Bounds from closed walks for the attractive Hubbard model on a two-dimensional net with 8-rings and three sites per cell at n = 1

Spin-½ electrons move on an infinite two-dimensional lattice with sites A, B and C in each cell. Each cell's bonds, with the far end's cell offset in brackets, are of three types:
  α: A–B, C–A(0,1)
  β: B–C
  γ: A–A(1,1)
Coordination numbers are 4 for A, and 2 for B and C.

  H = −Σ_bonds t T_ij + Σ_sites U d_i,

with T_ij = Σ_σ (c†_iσ c_jσ + h.c.), n_i = n_i↑ + n_i↓ and d_i = n_i↑ n_i↓. Here t = 1 and U = −6. There is n = 1 electron per site, and e is the ground-state energy per site. What do closed walks prove about e and ⟨d⟩?

Bounds are rounded outwards (lower ones down, upper ones up). Gaps come from the printed bounds, as does the percentage after “at least”, which is rounded down.

The Langer–Mattis bound. The lattice is bipartite, so averaging over particle–hole conjugation makes every ⟨n_iσ⟩ = ½. Then b_iσ = (2n_i,−σ − 1)c_iσ has {b, b†} = 1 and ⟨{c, b†}⟩ = 0, so c and b obey Pauli's principle as two orbitals would. Since d = (c†b + b†c)/4 + n_σ/2, H is quadratic in them apart from U/4 per site, and a level ε of the hopping matrix gives the block [[ε, −0.75], [−0.75, 0]] for each spin. Filling the negative levels gives
  e ≥ −1.5 − avg √(ε² + 2.25),
where avg is the mean over that matrix's spectrum. The Fermi sea in a staggered potential ±Δ, averaged over its sign, has ⟨d_i⟩ = ¼ + m_i², m_i being its staggered shift of ⟨n_i↑⟩. With |U|m² ≥ 2Δm − Δ²/|U|,
  e ≤ −1.5 + Δ²/6 − avg √(ε² + Δ²).

At wave vector k the levels solve ε³ + (2 cos(k₁ + k₂))ε² − 3ε + 2 cos k₂ − 2 cos(k₁ + k₂) = 0. Let w count the walks of j steps to each site. Then Σw², averaged over the start, is M_2j = avg ε^2j.
  From A, by j:
    1: 1 on A(−1,−1), C(0,−1), B, A(1,1). Σw² = 4.
    2: 4 on A; 1 on A(−2,−2), C(−1,−2), B(−1,−1), B(0,−1), C, C(1,0), B(1,1), A(2,2). Σw² = 24.
    3: 7 on A(−1,−1), A(1,1); 5 on C(0,−1), B; 1 on A(−3,−3), C(−2,−3), B(−2,−2), B(−1,−2), C(−1,−1), A(0,−1), A(0,1), B(1,0), C(1,1), C(2,1), B(2,2), A(3,3). Σw² = 160.
    4: 24 on A; 10 on A(−2,−2), A(2,2); 8 on 4 sites; 6 on B(0,−1), C; 2 on 4 sites; 1 on 12 sites. Σw² = 1132.
    5: 50 on A(−1,−1), A(1,1); 30 on C(0,−1), B; 13 on A(−3,−3), A(3,3); 11 on 6 sites; 10 on 4 sites; 3 on 4 sites; 2 on 4 sites; 1 on 12 sites. Σw² = 8328.
    6: 160 on A; 85 on A(−2,−2), A(2,2); 60 on 4 sites; 41 on B(0,−1), C; 26 on 4 sites; 16 on A(−4,−4), A(4,4); 14 on 8 sites; 12 on C(0,−2), B(0,1); 4 on 4 sites; 3 on 4 sites; 2 on 4 sites; 1 on 12 sites. Σw² = 63012.
  From B (and likewise C), by j:
    1: 1 on A, C. Σw² = 2.
    2: 2 on B; 1 on A(−1,−1), C(0,−1), A(0,1), A(1,1). Σw² = 8.
    3: 5 on A; 3 on C; 1 on A(−2,−2), C(−1,−2), B(−1,−1), A(−1,0), B(0,−1), B(0,1), C(1,0), B(1,1), A(1,2), A(2,2). Σw² = 44.
    4: 8 on A(−1,−1), B, A(1,1); 6 on C(0,−1), A(0,1); 2 on C(−1,−1), C(1,1); 1 on A(−3,−3), C(−2,−3), B(−2,−2), A(−2,−1), B(−1,−2), B(−1,0), A(0,−1), C(0,1), B(1,0), B(1,2), C(2,1), B(2,2), A(2,3), A(3,3). Σw² = 286.
    5: 30 on A; 14 on C; 11 on A(−2,−2), A(2,2); 10 on 4 sites; 9 on C(−1,−2), C(1,0); 7 on B(0,−1), B(0,1); 2 on 4 sites; 1 on 16 sites. Σw² = 2030.
    6: 60 on A(−1,−1), A(1,1); 44 on B; 41 on A(0,1); 37 on C(0,−1); 20 on C(−1,−1), C(1,1); 14 on 4 sites; 13 on B(−2,−2), B(2,2); 12 on 3 sites; 11 on 4 sites; 8 on C(0,1); 3 on A(−2,−3), A(2,1); 2 on 6 sites; 1 on 16 sites. Σw² = 15146.
So M_2 = (4 + 2 × 2)/3 = 8/3, M_4 = (24 + 2 × 8)/3 = 40/3, M_6 = (160 + 2 × 44)/3 = 248/3, M_8 = (1132 + 2 × 286)/3 = 568, M_10 = 12388/3 and M_12 = 93304/3.

In x = ε², the square root has negative even derivatives and positive odd ones. So Gauss's quadrature overestimates its mean, and Radau's, with an extra node at x = 0, underestimates it.
  One Gauss node, at M_2: e ≥ −1.5 − √(8/3 + 2.25) ≥ −3.7174.
  One Radau node, at M_4/M_2 = 5 with weight M_2²/M_4 = 8/15, and Δ = 2.6: −1.5 + 169/150 − (7/15) × 2.6 − (8/15)√(5 + 6.76) gives e ≤ −3.4156.
More nodes are zeros of the orthogonal polynomials P_(j+1) = εP_j − a_j P_(j−1), with a_j = 8/3, 7/3, 18/7, 44/21, 1127/528, 10485/4048. Each sum is of weight × square root, and its bound is certified from unrounded values.
  Gauss, to M_6: 7x² − 53x + 48 = 0 at 1.05176 and 6.51967; 0.70466 × 1.81707 + 0.29534 × 2.96136 ≈ 2.15502, so e ≥ −3.6551.
  Radau, to M_8, Δ = 2.6: 3x² − 29x + 52 = 0 at 2.37818 and 7.28849; 0.28205 × 2.60000 + 0.52259 × 3.02294 + 0.19536 × 3.74813 ≈ 3.04532, so e ≤ −3.4186.
  Gauss, to M_10: 176x³ − 2077x² + 5895x − 2576 = 0 at 0.53231, 3.57266 and 7.69616; 0.49489 × 1.66803 + 0.35994 × 2.41302 + 0.14517 × 3.15375 ≈ 2.15186, so e ≥ −3.6519.
  Radau, to M_12, Δ = 2.6: 92x³ − 1324x² + 5385x − 5477 = 0 at 1.53395, 4.84192 and 8.01544; 0.21271 × 2.60000 + 0.44784 × 2.87992 + 0.23354 × 3.40616 + 0.10591 × 3.84388 ≈ 3.04537, so e ≤ −3.4187.
Walks of 16, 24 or 32 steps give −3.6516 ≤ e ≤ −3.4187, in <0.1 s. By Radau's rule the lower formula is at most −3.6515.

Anderson's bound instead spreads one cell of H − μN over equivalent terms of an operator h on the sites A00 B10 C10 A11 B11 A22, numbered from 1, and takes its lowest level over all particle numbers. Sites are named by position, so B10 is site B of cell (1,0). The best weights, at μ = −3, round to
  h = −1.42 T_34 − 0.58 T_45 − T_23 − (T_14 + T_46)/2 − 6 d_4 − 1.62 d_2 − 9.69 d_3 − 0.69 d_5 + 3 n_4 + 0.81 n_2 + 4.84 n_3 + 0.35 n_5.
With 0, 1, 2, … electrons the lowest levels are about 0.00, −0.23, −1.45, −1.49, −1.892, −1.892, −1.892, −1.885, −1.885, −1.48, −1.45, −0.23, 0.00. The proved minimum gives e ≥ [−1.8922 − 3 × 3]/3 ≥ −3.6308. A separate certificate, not shown, has less rounded coefficients, and its own minimum over all particle numbers gives −3.6296.
Below, U varies, and the best bounds' gap is relative to U/2 minus the upper bound.
U | Langer–Mattis | cluster | upper bound | gap
−1.5 | −1.8666 | −1.9996 | −1.7854 | 7.8%
−3 | −2.4129 | −2.4841 | −2.2279 | 25%
−6 | −3.6516 | −3.6296 | −3.4187 | 50%
−12 | −6.3974 | −6.3255 | −6.2187 | 49%
−24 | −12.2152 | −12.1575 | −12.1106 | 42%
The cluster is better at U = −6, −12 and −24. At large |U| the two formulas tend to U/2 − (16/3)/|U| and U/2 − (8/3)/|U|.

At U = −6, a BCS state (on-site pair amplitudes up to 0.45) improves the upper bound to −3.4210, so at least 0.9% of the gap between the two 32-step bounds lies on the upper side. Thus −3.6296 ≤ e ≤ −3.4210. The lower bound comes from the separate certificate for the cluster. Since e is concave in U with slope ⟨d⟩, the chord to U = −1.5 gives ⟨d⟩ ≥ (−1.8666 + 3.4210)/4.5 ≥ 0.345, and that to U = −12 gives ⟨d⟩ ≤ (−3.4210 + 6.3255)/6 ≤ 0.485. Uncertified, the lower formula's slope is 0.435, and the best trial state has 0.437.